Entropy of a four-state model with exclusions up to second neighbours on the square lattice

Each site of the infinite square lattice is in one of the states a, b, c, d. Nearest neighbours may not form the pair dd, and diagonal neighbours may not form the pairs ab, ac or bc, in either order. All allowed configurations have weight 1. Bound κ = lim Z^(1/N), where Z sums these weights on a rectangle of N sites with free boundaries. The entropy per site is ln κ.

Bounds are rounded outwards (lower ones down, upper ones up), and the gaps between them come from the printed numbers.

Let λₙ and μₙ be the growth factors of Z per row on an open strip and on a cylinder, with rows of n sites. Building Z column by column instead uses a matrix S that is symmetric, because the weights are mirror symmetric. Rayleigh's principle for S, with half of a strip as trial vector, gives κ^(n−m) ≥ λₙ/λₘ for odd m < n, and tr Sⁿ gives κⁿ ≤ μₙ for even n (Calkin–Wilf).

Each growth factor is the top eigenvalue of a transfer matrix T. Rows equivalent under spatial symmetry, exchanging b with c or exchanging a with b form one class, as do those joined by a slash, which continue alike. Entry (i, j) sums the weights of all rows of class j that can follow one of class i. Rows that are forbidden, or that nothing can follow, are left out.

Strip of 1, on a, d: T = [3 1; 3 0], so λ₁ = (3 + √21)/2 ≈ 3.7913.
Strip of 2, on aa, ab, ad: T = [1 0 2; 0 1 2; 1 2 1] has the characteristic factor x² − 2x − 5, so λ₂ = 1 + √6 ≈ 3.4495. Closing it changes nothing, so μ₂ = λ₂.
Strip of 3, on aaa, aab/abc, aad, aba, abd, ada, dad: T = [1 0 2 0 0 1 1; 0 0 0 0 0 1 0; 1 0 1 0 0 1 0; 0 0 0 1 2 1 1; 0 0 0 1 1 1 0; 1 6 2 2 4 0 1; 1 0 0 2 0 1 0] maps (19, 7, 13, 19, 13, 37, 18) to (100, 37, 69, 100, 69, 195, 94), so 94/18 ≤ λ₃ ≤ 69/13. Numerically, λ₃ ≈ 5.2751.
Cylinder of 3, on aaa, aad: T = [1 3; 1 2], so μ₃ = (3 + √13)/2 ≈ 3.3028.
Strip of 4, on aaaa, aaab, aaad, aaba/abac, aabd/abcd, aada, abab, abad, abbd, abdb, adad, daad, dabd: T = [1 0 2 0 0 2 0 0 0 0 2 1 0; 0 0 0 0 0 1 0 0 0 0 1 0 0; 1 0 1 0 0 2 0 0 0 0 1 0 0; 0 0 0 0 0 0 0 0 0 1 1 0 0; 0 0 0 0 0 0 0 0 0 1 0 0 0; 1 2 2 0 0 1 0 0 2 2 1 1 0; 0 0 0 0 0 0 1 2 0 2 2 0 1; 0 0 0 0 0 0 1 1 0 2 1 0 0; 0 0 0 0 0 1 0 0 0 0 0 0 0; 0 0 0 2 2 1 1 2 0 2 1 0 1; 1 2 1 4 0 1 2 2 0 2 1 0 0; 1 0 0 0 0 2 0 0 0 0 0 0 0; 0 0 0 0 0 0 1 0 0 2 0 0 0] maps (15, 5, 10, 5, 2, 16, 15, 10, 2, 16, 23, 6, 6) to (119, 39, 80, 39, 16, 126, 119, 80, 16, 126, 176, 47, 47), so 176/23 ≤ λ₄ ≤ 16/2. Numerically, λ₄ ≈ 7.8439.
Cylinder of 4, on aaaa, aaab/abac, aaad, abab, abad, adad: T = [1 0 4 0 0 2; 0 0 0 0 0 1; 1 0 3 0 0 1; 0 0 0 1 4 2; 0 0 0 1 3 1; 1 6 2 2 4 1] has the characteristic factor x⁴ − 5x³ − 15x² + 25x + 6, so μ₄ ≈ 6.6672.

Each eigenvalue lies between a Rayleigh quotient and the largest ratio (Tv)ᵢ/vᵢ of a positive vector (Collatz–Wielandt), and what follows uses those enclosures unrounded, or the exact values. The table takes the best m, and gives the least gap so far in ln κ over the entropy, Δ ≈ 0.43 per site. The time at n = 5 includes finding μ₅.
n | m | κ ≥ | κ ≤ | gap/Δ | time
2 | 1 | 0.9098 | 1.8573 | 166% | <0.01 s
3 | 1 | 1.1795 | – | 106% | <0.01 s
4 | 3 | 1.4869 | 1.6069 | 18% | <0.01 s
5 | 3 | 1.5070 | – | 15% | 0.01 s
6 | 5 | 1.5190 | 1.5643 | 6.8% | 0.03 s
7 | 5 | 1.5239 | – | 6.1% | 0.05 s
8 | 7 | 1.5278 | 1.5507 | 3.5% | 1 s
9 | 7 | 1.5293 | – | 3.2% | 1 s

Parity matters here: μ₃^(1/3) = 1.489 is below κ. The trial vector may also weight the states a, b, c, d along each side of the strip: (0, 1, 0, 1) lifts √(λ₃/λ₁) from 1.1795 to 1.5092, and (2, 1, 1, 3) lifts √(λ₅/λ₃) from 1.5070 to 1.5296.

Altogether 1.5296 ≤ κ ≤ 1.5507, so 0.425 ≤ ln κ ≤ 0.439. With activities exp(∓0.5) for state d, μ₈ gives κ ≤ 1.3728 and κ ≤ 1.7965. By convexity, with κ ≥ 1.5296, its share ρ of the sites obeys 0.21 ≤ ρ ≤ 0.33.